Density-matrix bounds for 2H-1,2,3-triazole (C₂H₃N₃) as its C–H bonds stretch, (10e, 9o)

The model geometry is planar C2v, with these bond lengths in Å: C1–C2 1.40; C1–N3, C2–N1 1.32; N1–N2, N2–N3 1.31; C1–H1, C2–H2 1.07; N2–H3 1.01. Angles: N3–N2–N1 115°, H2–C2–N1 122°. From there C1–H1 and C2–H2 are set to r = 0.9, 1.07, 1.3, 1.6, 1.8, 2.1 and 2.7 Å, the pieces moving rigidly. At each point H is the Coulomb Hamiltonian of 10 electrons in the 9 natural orbitals of a ¹A₁ CASSCF/6-31G solution, with 13 inner orbitals (8 a₁, 5 b₂) kept full. This finite model is defined by its integrals in double precision, and its lower bounds say nothing about the continuum.

Orbitals at 1.07 Å (C2v labels; main atomic weights):
1 (b₁): π(N–N); N2 2p 74%, N1/N3 2p 26%
2 (a₁): σ(C–H); H1/H2 1s 41%, C 2p 41%
3 (b₂): σ(C–H); H1/H2 1s 43%, C 2p 37%
4 (b₁): π(C1–C2); C 2p 82%, N1/N3 2p 13%
5 (a₂): π(C–N); N1/N3 2p 77%, C 2p 23%
6 (b₁): π*(C–N, N–N); N1/N3 2p 61%, N2 2p 21%
7 (a₂): π*(C–C, C–N); C 2p 77%, N1/N3 2p 23%
8 (a₁): σ*(C–H); H1/H2 1s 56%, C 2p 22%
9 (b₂): σ*(C–H); H1/H2 1s 55%, C 2p 22%

E(r) is H's lowest singlet eigenvalue, in millihartree (mEh) from −240.643 hartree. The correlation energy will mean its depth below the restricted Hartree–Fock solution of H that is reached from Φ, the closed-shell determinant of these orbitals with most weight in that state. How do the lower bounds hold up along this path, and do MP2 or coupled cluster fall below them?

Energy bounds are rounded outwards (lower ones down, upper ones up), and MP2, CCSD and CCSD(T) energies towards E. The bounds' gaps, and the percentages that follow, come from the printed numbers.

⟨H⟩ is linear in the one- and two-electron density matrices (the moments), so its minimum under conditions that every state obeys is a lower bound, here certified in interval arithmetic. The minimizing moments are called the optimum. With annihilators a, occupations n = a†a and their total N, ⟨B†B⟩ ≥ 0 for any linear combination B of monomials aa (D), a†a† (Q) or a†a (G). For aaa (T1) or a†aa (T2), the three-electron terms cancel in ⟨B†B + BB†⟩ ≥ 0. The moments are spin-invariant, and obey the sum rules ⟨X(N − 10)⟩ = ⟨XS_z⟩ = 0 for X = 1 or a†a.

Full CI gives the trial state Ψ (¹A₁), which is numerically exact, so the gaps below are the lower bounds' own slack.
r | natural occupations | weight of Φ | correlation energy | E ≤
0.9 Å | 1.99 1.99 1.99 1.94 1.90 0.10 0.06 0.01 0.01 | 0.91 | 92.4 | −35.902
1.07 Å | 1.99 1.98 1.98 1.94 1.90 0.10 0.07 0.02 0.02 | 0.90 | 102 | −101.777
1.3 Å | 1.99 1.96 1.96 1.94 1.90 0.10 0.07 0.04 0.04 | 0.88 | 119 | −60.254
1.6 Å | 1.99 1.93 1.92 1.91 1.90 0.11 0.09 0.08 0.07 | 0.84 | 147 | 45.156
1.8 Å | 1.99 1.93 1.90 1.86 1.86 0.14 0.14 0.11 0.07 | 0.79 | 172 | 110.106
2.1 Å | 1.99 1.93 1.90 1.74 1.72 0.28 0.26 0.11 0.08 | 0.68 | 221 | 183.561
2.7 Å | 1.99 1.92 1.89 1.40 1.38 0.63 0.59 0.11 0.08 | 0.43 | 346 | 249.938

Lower bounds, with each gap as a share of the correlation energy:
r | DQ | DQG | DQG+T1 | DQG+T1+T2
0.9 Å | −197.8 (175%) | −46.92 (12%) | −38.29 (2.6%) | −36.067 (0.18%)
1.07 Å | −621 (509%) | −113.98 (12%) | −104.69 (2.9%) | −102.020 (0.24%)
1.3 Å | −967 (762%) | −74.13 (12%) | −64.32 (3.4%) | −60.649 (0.33%)
1.6 Å | −1112 (787%) | 28.72 (11%) | 38.98 (4.2%) | 44.483 (0.46%)
1.8 Å | −1124 (718%) | 90.86 (11%) | 102.42 (4.5%) | 109.244 (0.50%)
2.1 Å | −1094 (578%) | 160.8 (10%) | 174.14 (4.3%) | 182.492 (0.48%)
2.7 Å | −1008 (364%) | 225.1 (7.2%) | 240.12 (2.8%) | 248.580 (0.39%)
mean seconds | 0.1 | 0.3 | 0.7 | 4.7

Next is the DQG optimum, uncertified. An eigenvalue is the least value of a condition's mean square over B with coefficients of norm 1 (– if above −10⁻⁵). At 2.7 Å another singlet is so close that the optimum may resemble a mixture of states.
r | DQG gap | largest difference from Ψ's occupations | T1 eigenvalue | T2 eigenvalue | gap closed by T1
0.9 Å | 11.018 | 0.012 | −0.0065 | −0.012 | 78%
1.07 Å | 12.203 | 0.013 | −0.0080 | −0.014 | 76%
1.3 Å | 13.876 | 0.013 | −0.011 | −0.018 | 71%
1.6 Å | 16.436 | 0.019 | −0.020 | −0.023 | 62%
1.8 Å | 19.246 | 0.030 | −0.024 | −0.030 | 60%
2.1 Å | 22.761 | 0.037 | −0.029 | −0.040 | 59%
2.7 Å | 24.838 | 0.033 | −0.042 | −0.073 | 60%

At 1.07 Å, Ψ has the leading weights |222220000⟩ 0.901, |222202000⟩ 0.028, |222111100⟩ 0.024 (digits are occupations of that point's natural orbitals, in order). The DQG optimum violates T1, for example on orbitals 2, 3 [σ(C–H)], 6 [π*(C–N, N–N)] and 8, 9 [σ*(C–H)]. Take B₁ = a₉↑a₆↑a₃↓ and B₂ = a₈↑a₆↑a₂↓ (braces are anticommutators).
rounded mean of | Ψ | DQG
{B₁†, B₁} = n₃↓n₆↑n₉↑ + (1−n₃↓)(1−n₆↑)(1−n₉↑) = 1 − n₃↓ − n₆↑ − n₉↑ + n₃↓n₆↑ + n₃↓n₉↑ + n₆↑n₉↑ | 0.0051 | 0.0024
{B₂†, B₂} = n₂↓n₆↑n₈↑ + (1−n₂↓)(1−n₆↑)(1−n₈↑) | 0.0048 | 0.0015
{B₁†, B₂} = [n₆↑ + (1−n₆↑)]a†₃↓a†₉↑a₈↑a₂↓ = a†₃↓a†₉↑a₈↑a₂↓ | 0.0041 | 0.0039
In the last column the cross term's size exceeds the Cauchy–Schwarz limit √(0.0024×0.0015) = 0.0019. For B = B₁ − B₂, ⟨B†B + BB†⟩ = 0.0024 + 0.0015 − 2×0.0039 = −0.0039, against 0.0017 in Ψ. Alone, this 2×2 block gives E ≥ −113.84, closing 1.1% of the gap.

That optimum also violates T2, for example on orbitals 4 [π(C1–C2)], 5 [π(C–N)] and 6 [π*(C–N, N–N)]. Take B₁ = a†₅↓a₆↑a₄↑ and B₂ = a†₄↓a₆↑a₅↑.
rounded mean of | Ψ | DQG
{B₁†, B₁} = n₄↑(1−n₅↓)n₆↑ + (1−n₄↑)n₅↓(1−n₆↑) = n₅↓ − n₄↑n₅↓ + n₄↑n₆↑ − n₅↓n₆↑ | 0.0426 | 0.0448
{B₂†, B₂} = (1−n₄↓)n₅↑n₆↑ + n₄↓(1−n₅↑)(1−n₆↑) | 0.0064 | 0.0048
{B₁†, B₂} = −[n₆↑ + (1−n₆↑)]a†₄↑a†₄↓a₅↓a₅↑ = −a†₄↑a†₄↓a₅↓a₅↑ | −0.0138 | −0.0185
In the last column the cross term's size exceeds the Cauchy–Schwarz limit √(0.0448×0.0048) = 0.0147. For B = B₁ + 2B₂, ⟨B†B + BB†⟩ = 0.0448 + 4×0.0048 − 4×0.0185 = −0.0100, against 0.0130 in Ψ. Alone, this 2×2 block gives E ≥ −113.91, closing 0.6% of the gap.

At 2.7 Å, where the DQG gap is largest in mEh, Ψ has the leading weights |222220000⟩ 0.434, |222111100⟩ 0.187, |222002200⟩ 0.080. The DQG optimum violates T1, for example on orbitals 4, 5 [σ(C–H)] and 7 [σ*(C–H)]. Take B₁ = a₇↑a₄↓a₄↑ and B₂ = a₇↑a₅↓a₅↑.
rounded mean of | Ψ | DQG
{B₁†, B₁} = n₄↑n₄↓n₇↑ + (1−n₄↑)(1−n₄↓)(1−n₇↑) = 1 − n₄↑ − n₄↓ − n₇↑ + n₄↑n₄↓ + n₄↑n₇↑ + n₄↓n₇↑ | 0.121 | 0.204
{B₂†, B₂} = n₅↑n₅↓n₇↑ + (1−n₅↑)(1−n₅↓)(1−n₇↑) | 0.092 | 0.019
{B₁†, B₂} = [n₇↑ + (1−n₇↑)]a†₄↑a†₄↓a₅↓a₅↑ = a†₄↑a†₄↓a₅↓a₅↑ | 0.102 | 0.112
In the last column the cross term's size exceeds the Cauchy–Schwarz limit √(0.204×0.019) = 0.062. For B = B₁ − 2B₂, ⟨B†B + BB†⟩ = 0.204 + 4×0.019 − 4×0.112 = −0.168, against 0.081 in Ψ. Alone, this 2×2 block gains next to nothing.

That optimum also violates T2, for example on orbitals 4, 5 [σ(C–H)] and 6 [σ*(C–H)]. Take B₁ = a†₄↓a₆↑a₅↑ and B₂ = a†₅↓a₆↑a₄↑.
rounded mean of | Ψ | DQG
{B₁†, B₁} = (1−n₄↓)n₅↑n₆↑ + n₄↓(1−n₅↑)(1−n₆↑) = n₄↓ − n₄↓n₅↑ − n₄↓n₆↑ + n₅↑n₆↑ | 0.125 | 0.196
{B₂†, B₂} = n₄↑(1−n₅↓)n₆↑ + (1−n₄↑)n₅↓(1−n₆↑) | 0.096 | 0.027
{B₁†, B₂} = −[n₆↑ + (1−n₆↑)]a†₅↑a†₅↓a₄↓a₄↑ = −a†₅↑a†₅↓a₄↓a₄↑ | −0.102 | −0.112
In the last column the cross term's size exceeds the Cauchy–Schwarz limit √(0.196×0.027) = 0.073. For B = B₁ + 2B₂, ⟨B†B + BB†⟩ = 0.196 + 4×0.027 − 4×0.112 = −0.144, against 0.101 in Ψ. Alone, this 2×2 block gains next to nothing.

MP2, CCSD (iterated from the CISD amplitudes) and CCSD(T) are floating-point values for the same H, on the restricted Hartree–Fock solution that Φ relaxes to. A value below a lower bound is marked with the first rung that shows it. A ? means that the printed bounds do not decide. Unmarked values lie above E.
r | HOMO–LUMO gap (hartree) | MP2 | CCSD | CCSD(T)
0.9 Å | 0.58 | −3.1 | −35.55 | −35.842
1.07 Å | 0.58 | −65.4 | −101.33 | −101.690
1.3 Å | 0.58 | −16.9 | −59.66 | −60.123
1.6 Å | 0.58 | 102.2 | 45.95 | 45.350
1.8 Å | 0.53 | 180.0 | 111.02 | 110.32
2.1 Å | 0.44 | 278.7 | 184.56 | 183.717
2.7 Å | 0.29 | 398.4 | 249.849 ? | 247.9 < DQG+T1+T2
CCSD(T) is below this H's exact energy at 2.7 Å, by at least 248.580 − 247.9 = 0.68 mEh (0.20% of the correlation energy).

One point's lower bound and another's upper bound enclose E(2.7 Å) − E(1.07 Å), which the trial energies put at 351.715.
conditions | at least | at most | width over that
DQG | 225.1 − (−101.777) = 326.877 | 249.938 − (−113.98) = 363.918 | 11%
DQG+T1 | 240.12 − (−101.777) = 341.897 | 249.938 − (−104.69) = 354.628 | 3.6%
DQG+T1+T2 | 248.580 − (−101.777) = 350.357 | 249.938 − (−102.020) = 351.958 | 0.46%
DQG proves that 1.07 Å is the lowest of these points in this orbital space, whereas DQ cannot rule out 0.9 Å, 1.3 Å, 1.6 Å, 1.8 Å, 2.1 Å or 2.7 Å.